A sum of squares for an interacting p-wave superconductor on the complete bipartite graph of 2 + 3 sites

The c are fermion operators, and n = c†c. The number of particles is free. Enclose the lowest eigenvalue E₀ of
  (a) H = −2n₁ − 2n₂ − 2n₃ − 2n₄ − 2n₅ + 3n₁n₃ + 3n₁n₄ + 3n₁n₅ + 3n₂n₃ + 3n₂n₄ + 3n₂n₅ + (c₃c₁ + c₄c₁ + c₅c₁ + c₃c₂ + c₄c₂ + c₅c₂ − 3c†₁c₃ − 3c†₁c₄ − 3c†₁c₅ − 3c†₂c₃ − 3c†₂c₄ − 3c†₂c₅ + h.c.)
  (b) H = −3n₁ − 3n₂ − 3n₃ − 3n₄ − 3n₅ + 3n₁n₃ + 3n₁n₄ + 3n₁n₅ + 3n₂n₃ + 3n₂n₄ + 3n₂n₅ + (2c₃c₁ + 2c₄c₁ + 2c₅c₁ + 2c₃c₂ + 2c₄c₂ + 2c₅c₂ − 3c†₁c₃ − 3c†₁c₄ − 3c†₁c₅ − 3c†₂c₃ − 3c†₂c₄ − 3c†₂c₅ + h.c.)

Bounds are rounded outwards (lower ones down, upper ones up). Unless stated otherwise, percentages come from the rounded numbers as printed.

(a) The aim is to write the energy as a constant plus squares A†A, whose means cannot be negative. H is unchanged by complex conjugation and the site permutations (3 4 5), (1 2) and (3 4). Average the ground state over the group that these generate, and write ≃ between operators that then have equal means. Then H ≃ −4n₁ − 6n₃ + 12c₃c₁ − 36c†₁c₃ + 18n₁n₃. Take
  A₁ = 3c₂ − 2c₅ + 8c†₁ + 3c†₂ + 4c†₃ + 3c†₄ + 4c†₅ − 4n₁c₄ − 4n₁c†₅ + 3n₄c₁ − 5n₅c†₁
    A₁†A₁ = 114 − 80n₁ − 16n₃ − 9n₄ − 67n₅ + 25n₁n₄ + 71n₁n₅ − (24c₂c₁ − 41c₄c₁ − 16c₅c₁ − 12c₃c₂ − 9c₄c₂ − 18c₅c₂ − 8c₅c₃ − 6c₅c₄ + 24c†₁c₂ + 32c†₁c₃ + 24c†₁c₄ + 12c†₂c₃ + 9c†₂c₄ + 18c†₂c₅ + 12c†₃c₄ + 16c†₃c₅ + 12c†₄c₅ − 12n₁c₄c₂ + 12n₁c₅c₂ − 16n₁c₄c₃ + 12n₁c†₂c₄ − 12n₁c†₂c₅ − 16n₁c†₃c₅ − 20n₁c†₄c₅ − 9n₄c₂c₁ − 12n₄c₃c₁ − 12n₄c₅c₁ − 9n₄c†₁c₂ + 6n₄c†₁c₅ − 15n₅c₂c₁ + 20n₅c₄c₁ − 15n₅c†₁c₂ − 20n₅c†₁c₃ − 15n₅c†₁c₄ + h.c.) ≃ 114 − 80n₁ − 92n₃ + 192c₃c₁ − 48c†₁c₂ − 190c†₁c₃ − 80c†₃c₄ + 96n₁n₃ + 72n₁c†₃c₄ + 8n₃c₄c₁ + 48n₃c†₁c₂ + 58n₃c†₁c₄
  A₂ = 6 − 4n₁ − 3n₅ − 3c†₂c₃ − c†₂c₄ − 4c†₂c₅ − 6c†₄c₁ − 2c†₄c₂ + 7n₂n₄
    A₂†A₂ = 36 + 4n₁ + 4n₂ + 9n₃ + n₄ − 11n₅ − 36n₁n₄ + 24n₁n₅ − 9n₂n₃ + 128n₂n₄ − 16n₂n₅ − 56n₁n₂n₄ − 42n₂n₄n₅ + (12c†₁c₂ − 36c†₁c₄ − 18c†₂c₃ − 18c†₂c₄ − 24c†₂c₅ + 3c†₃c₄ + 12c†₃c₅ + 4c†₄c₅ + 12n₁c†₂c₃ + 12n₁c†₂c₄ + 16n₁c†₂c₅ − 42n₂c†₁c₄ − 3n₂c†₃c₄ − 12n₂c†₃c₅ − 4n₂c†₄c₅ − 12n₄c†₁c₂ − 21n₄c†₂c₃ − 28n₄c†₂c₅ + 18n₅c†₁c₄ + 9n₅c†₂c₃ + 9n₅c†₂c₄ − 18c†₁c†₂c₄c₃ + 24c†₁c†₂c₅c₄ + h.c.) ≃ 36 + 8n₁ − n₃ + 24c†₁c₂ − 192c†₁c₃ + 38c†₃c₄ + 91n₁n₃ − 4n₁c†₂c₃ − 38n₁c†₃c₄ − 24n₃c†₁c₂ − 26n₃c†₁c₄ − 56n₁n₂n₃ − 42n₁n₃n₄
Let W = A₁†A₁ + 2A₂†A₂, and compare it with the energy term by term:
operator | coefficient in W | in 16H
c†₁c₃ | −190 + 2·(−192) = −574 | −576
c₃c₁ | 192 | 192
n₁n₃ | 96 + 2·91 = 278 | 288
n₁ | −80 + 2·8 = −64 | −64
n₃ | −92 + 2·(−1) = −94 | −96
n₃c†₁c₂ | 48 + 2·(−24) = 0 | 0
n₃c†₁c₄ | 58 + 2·(−26) = 6 | 0
n₁c†₃c₄ | 72 + 2·(−38) = −4 | 0
n₃c₄c₁ | 8 | 0
c†₁c₂ | −48 + 2·24 = 0 | 0
c†₃c₄ | −80 + 2·38 = −4 | 0
n₁c†₂c₃ | 2·(−4) = −8 | 0
n₁n₂n₃ | 2·(−56) = −112 | 0
n₁n₃n₄ | 2·(−42) = −84 | 0
1 | 114 + 2·36 = 186 | 0
So 16H ≃ W − 186 − 2n₃ − 2c†₁c₃ + 4c†₃c₄ + 10n₁n₃ + 8n₁c†₂c₃ + 4n₁c†₃c₄ − 8n₃c₄c₁ − 6n₃c†₁c₄ + 112n₁n₂n₃ + 84n₁n₃n₄. As ⟨W⟩ ≥ 0 and products of n's have means in [0, 1] and the other terms in [−½, ½], E₀ ≥ (−186 − 2 − 1 − 2 − 4 − 2 − 4 − 3)/16 = −51/4 = −12.75.

For an upper bound, take the state (unnormalized; a ket lists its sites' occupations, and its own creation operators stand in the order of those sites):
  2|10110⟩ − 2|10101⟩ + 2|10011⟩ + 2|01110⟩ − 2|01101⟩ + 2|01011⟩ + 7|00111⟩ on sites 1, 2, 3, 4 and 5, with ⟨c†₁c₃⟩ = ⟨c†₁c₄⟩ = ⟨c†₁c₅⟩ = ⟨c†₂c₃⟩ = ⟨c†₂c₄⟩ = ⟨c†₂c₅⟩ = 14/73, ⟨c₃c₁⟩ = ⟨c₄c₁⟩ = ⟨c₅c₁⟩ = ⟨c₃c₂⟩ = ⟨c₄c₂⟩ = ⟨c₅c₂⟩ = 0, ⟨n₁n₃⟩ = ⟨n₁n₄⟩ = ⟨n₁n₅⟩ = ⟨n₂n₃⟩ = ⟨n₂n₄⟩ = ⟨n₂n₅⟩ = 8/73, ⟨n₁⟩ = ⟨n₂⟩ = 12/73, ⟨n₃⟩ = ⟨n₄⟩ = ⟨n₅⟩ = 65/73
This gives −36·(14/73) = −504/73 from the hopping, 0 from the pairing, 18·(8/73) = 144/73 from the interaction and −4·(12/73) − 6·(65/73) = −6 from the site terms. So ⟨H⟩ = −798/73 ≤ −10.9315.

Hence −12.75 ≤ E₀ ≤ −10.9315, a gap of 26% of the energy that the trial state gains by hopping and pairing (6.904). Numerically (uncertified) E₀ ≈ −10.9373, so the lower bound has over 99% of the slack. Of the unrounded lower bound's slack in the ground state, in shares rounded to add up, the squares in turn hold 21%, 12%, and the leftover terms 67%.

(b) Average as before. Then H ≃ −6n₁ − 9n₃ + 24c₃c₁ − 36c†₁c₃ + 18n₁n₃. Take
  A₁ = 5c₁ + 3c₂ − 3c₃ − 2c₄ − 3c₅ + 16c†₁ + c†₂ + 6c†₃ + 4c†₄ + 7c†₅ − 2n₂c₄ − 4n₂c†₄ + 3n₄c₁ − 10n₄c†₁ + 3n₄c†₂
    A₁†A₁ = 358 − 231n₁ − 8n₂ − 27n₃ − 217n₄ − 40n₅ + 259n₁n₄ + 13n₂n₄ − (43c₂c₁ − 78c₃c₁ − 64c₄c₁ − 83c₅c₁ − 21c₃c₂ − 16c₄c₂ − 24c₅c₂ + 3c₅c₃ + 2c₅c₄ + c†₁c₂ + 111c†₁c₃ + 34c†₁c₄ + 127c†₁c₅ + 15c†₂c₃ + 6c†₂c₄ + 16c†₂c₅ + 18c†₃c₄ + 33c†₃c₅ + 22c†₄c₅ − 24n₂c₄c₃ + 26n₂c₅c₄ − 14n₂c†₁c₄ − 30n₂c†₃c₄ − 34n₂c†₄c₅ − 57n₄c₂c₁ + 12n₄c₃c₁ + 9n₄c₅c₁ − 9n₄c₃c₂ − 9n₄c₅c₂ − n₄c†₁c₂ − 51n₄c†₁c₃ − 61n₄c†₁c₅ + 18n₄c†₂c₃ + 21n₄c†₂c₅ + h.c.) ≃ 358 − 239n₁ − 284n₃ + 572c₃c₁ − 2c†₁c₂ − 618c†₁c₃ − 146c†₃c₄ + 272n₁n₃ + 28n₁c†₂c₃ + 128n₁c†₃c₄ − 6n₃c₄c₁ + 2n₃c†₁c₂ + 146n₃c†₁c₄
  A₂ = 9n₂ − 4c†₂c₃ − 4c†₂c₄ − 6c†₂c₅ − c†₄c₁ + 7n₂n₄
    A₂†A₂ = n₁ + 81n₂ + 16n₃ + 16n₄ + 36n₅ − n₁n₄ − 16n₂n₃ + 159n₂n₄ − 36n₂n₅ − (36c†₂c₃ + 36c†₂c₄ + 54c†₂c₅ − 16c†₃c₄ − 24c†₃c₅ − 24c†₄c₅ + 16n₂c†₁c₄ + 16n₂c†₃c₄ + 24n₂c†₃c₅ + 24n₂c†₄c₅ + 28n₄c†₂c₃ + 42n₄c†₂c₅ + 4c†₁c†₂c₄c₃ − 6c†₁c†₂c₅c₄ + h.c.) ≃ 82n₁ + 68n₃ − 252c†₁c₃ + 128c†₃c₄ + 106n₁n₃ − 32n₁c†₂c₃ − 128n₁c†₃c₄ − 140n₃c†₁c₄
Let W = A₁†A₁ + A₂†A₂:
operator | in W | in 24H
c†₁c₃ | −618 − 252 = −870 | −864
c₃c₁ | 572 | 576
n₁n₃ | 272 + 106 = 378 | 432
n₁ | −239 + 82 = −157 | −144
n₃ | −284 + 68 = −216 | −216
c†₁c₂ | −2 | 0
n₁c†₂c₃ | 28 − 32 = −4 | 0
n₃c†₁c₂ | 2 | 0
c†₃c₄ | −146 + 128 = −18 | 0
n₃c†₁c₄ | 146 − 140 = 6 | 0
n₁c†₃c₄ | 128 − 128 = 0 | 0
n₃c₄c₁ | −6 | 0
1 | 358 | 0
So 24H ≃ W − 358 + 13n₁ + 4c₃c₁ + 2c†₁c₂ + 6c†₁c₃ + 18c†₃c₄ + 54n₁n₃ + 4n₁c†₂c₃ + 6n₃c₄c₁ − 2n₃c†₁c₂ − 6n₃c†₁c₄. Thus E₀ ≥ (−358 − 2 − 1 − 3 − 9 − 2 − 3 − 1 − 3)/24 = −191/12 ≥ −15.9167.

For an upper bound, take the state:
  2|10110⟩ − 2|10101⟩ + 2|10011⟩ + 2|01110⟩ − 2|01101⟩ + 2|01011⟩ + 7|00111⟩ on sites 1, 2, 3, 4 and 5, with ⟨c†₁c₃⟩ = ⟨c†₁c₄⟩ = ⟨c†₁c₅⟩ = ⟨c†₂c₃⟩ = ⟨c†₂c₄⟩ = ⟨c†₂c₅⟩ = 14/73, ⟨c₃c₁⟩ = ⟨c₄c₁⟩ = ⟨c₅c₁⟩ = ⟨c₃c₂⟩ = ⟨c₄c₂⟩ = ⟨c₅c₂⟩ = 0, ⟨n₁n₃⟩ = ⟨n₁n₄⟩ = ⟨n₁n₅⟩ = ⟨n₂n₃⟩ = ⟨n₂n₄⟩ = ⟨n₂n₅⟩ = 8/73, ⟨n₁⟩ = ⟨n₂⟩ = 12/73, ⟨n₃⟩ = ⟨n₄⟩ = ⟨n₅⟩ = 65/73
This gives −36·(14/73) = −504/73 from the hopping, 0 from the pairing, 18·(8/73) = 144/73 from the interaction and −6·(12/73) − 9·(65/73) = −9 from the site terms. So ⟨H⟩ = −1017/73 ≤ −13.9315.

Hence −15.9167 ≤ E₀ ≤ −13.9315, a gap of 29% of the energy that the trial state gains by hopping and pairing (6.904). Numerically E₀ ≈ −13.9373, so the lower bound has over 99% of the slack. The squares hold 29%, 8%, and the leftover terms 63%.